Bose–Hubbard model on the face-centred cubic lattice at filling 1/4

Each site of the infinite face-centred cubic lattice holds any number of bosons, n = b†b. A site has 12 neighbours.
H = −Σ_⟨ij⟩ K_ij + Σ u_i, with K_ij = b_i†b_j + h.c. and u = 8n(n − 1).
Bound e, the lowest energy per site at mean density ⟨n⟩ = 1/4.

Bounds are rounded outwards (lower ones down, upper ones up). Gaps come from the printed numbers.

Anderson's bound writes H as a sum of overlapping cluster Hamiltonians h, each at least its lowest level. A chemical potential handles the density: replacing u by v = u + 12n shifts e by 3. Each h conserves N = Σ n, so small N can be diagonalized (levels at or near the minimum are rounded down, to certified floors). For the tail of large N, h is bounded by a sum of one-site floors, since ±K_ij ≤ n_i + n_j.
A bond has h = −K₁₂ + (1/12)(v₁ + v₂). On |1, 1⟩, |2, 0⟩ (symmetrized) it is [2, −2; −2, 10/3]. For N = 0…2 the lowest levels are 0, −0.0001, 0.558. For whole n the floor is (2/3)n² − (2/3)n ≥ 0 on each end, so h ≥ 0 for all N. So e ≥ −3 + 6 × (−0.0001) ≥ −3.001.

For the star of bonds around a site, let h be 0.52u + 4.99n at the centre, plus the mean of 0.48u + 4.64n − 6K over its 12 neighbours. For N = 0…6 the lowest levels are 0, −0.192, −0.31, −0.3663, −0.3662, −0.314, −0.213, and none is below −0.065 from there to N = 16. For whole n the floor is 4.16n² − 5.17n ≥ 0.53n − 1.54 on the centre and 0.32n² − (13/30)n ≥ 0.53n − 97/150 on each of 12 tips, so h ≥ 0.53N − 9.3, which is at least −0.29 from N = 17 on. The stars add up to H with u replaced by u + 9.63n, so e ≥ −2.4075 − 0.3663 ≥ −2.774.

Trial states bound e from above. The best Gutzwiller product of one-site states that was found has probabilities P(0), P(1), … ≈ 0.762, 0.226, 0.012, <0.001, … with |⟨b⟩| = 0.49. From its unrounded amplitudes, on-site energy 0.194 and hopping −2.883 give e ≤ −2.689. Products of clusters of 2 sites, holding 1/12 of the bonds, give −2.689. Those of 3 sites, holding 1/6 of the bonds, give −2.690. Those of 4 sites, holding 1/4 of the bonds, give −2.691.

In the table, a cluster's bonds first have equal weights within a class, each with its share of its ends. Then each u, n and bond gets its own weight. The chemical potential is optimized for every entry. Sectors up to the listed N are certified one by one, on symmetric states, which hold the lowest level by Perron–Frobenius. A 4-clique is four mutually bonded sites, and also counts as two triangles on one bond. Gaps from the reweighted bounds to −2.691 are relative to T = 2.88, the size of the hopping energy in the cluster product.
clusters | sites | N ≤ | states in the largest sector | e ≥ (equal) | e ≥ (reweighted) | gap | seconds
bonds | 2 | 24 | 13 | −3.001 | −3.001 | 11% | 0.06
triangles | 3 | 4 | 4 | −3.001 | −3.001 | 11% | 0.03
4-cliques | 4 | 5 | 6 | −3.001 | −3.001 | 11% | 0.03
two triangles on one bond | 4, 4, 4 | 5 | 20 | −3.001 | −3.001 | 11% | 0.2
stars | 13 | 19 | 2012 | −2.776 | −2.774 | 2.9% | 1

Once averaged over the lattice's symmetries, a state has the same ⟨n⟩, ⟨u⟩ and ⟨K⟩ throughout each class, and reweighting exploits that. The optimum of the equally weighted stars has these uncertified averages:
part | averages | its best share of the class's u or K
α: 1 site of degree 12 | ⟨n⟩ = 0.26, ⟨u⟩ = 0.153 | 0.52
β: 12 sites of degree 1 | ⟨n⟩ = 0.24, ⟨u⟩ = 0.129 | 0.48
12 bonds α–β | ⟨K⟩ = 0.49 | 1.00
After reweighting, ⟨u⟩ = 0.143 on sites and ⟨K⟩ = 0.49 on bonds. Leaving the weights of n or of u unoptimized gives −2.775 or −2.774. With all weights free, also making equivalent sites agree on every P(n) up to n = 4 adds nothing visible. At the reweighted optimum (−2.774) the 13-site cluster has N = 3 and 4 with weights 0.75 and 0.25, and P(n) ≈ 0.759, 0.232, 0.009, <0.001, … on a site of degree 12, against 0.762, 0.227, 0.011, <0.001, … in the cluster product. Thus −2.774 ≤ e ≤ −2.691.

With the hopping scaled by s, using reweighted stars:
s | e ≥ | Gutzwiller e ≤ | its largest |⟨b⟩|
1/4 | −0.645 | −0.607 | 0.46
1/2 | −1.336 | −1.275 | 0.48
3/4 | −2.049 | −1.973 | 0.49
5/4 | −3.506 | −3.414 | 0.49
3/2 | −4.243 | −4.144 | 0.49
2 | −5.724 | −5.617 | 0.50
As e is concave in s, the true hopping energy at s = 1 is at least (−5.724 + 2.691)/1 = −3.033 and at most (−2.691 + 0.645)/0.75 = −2.728.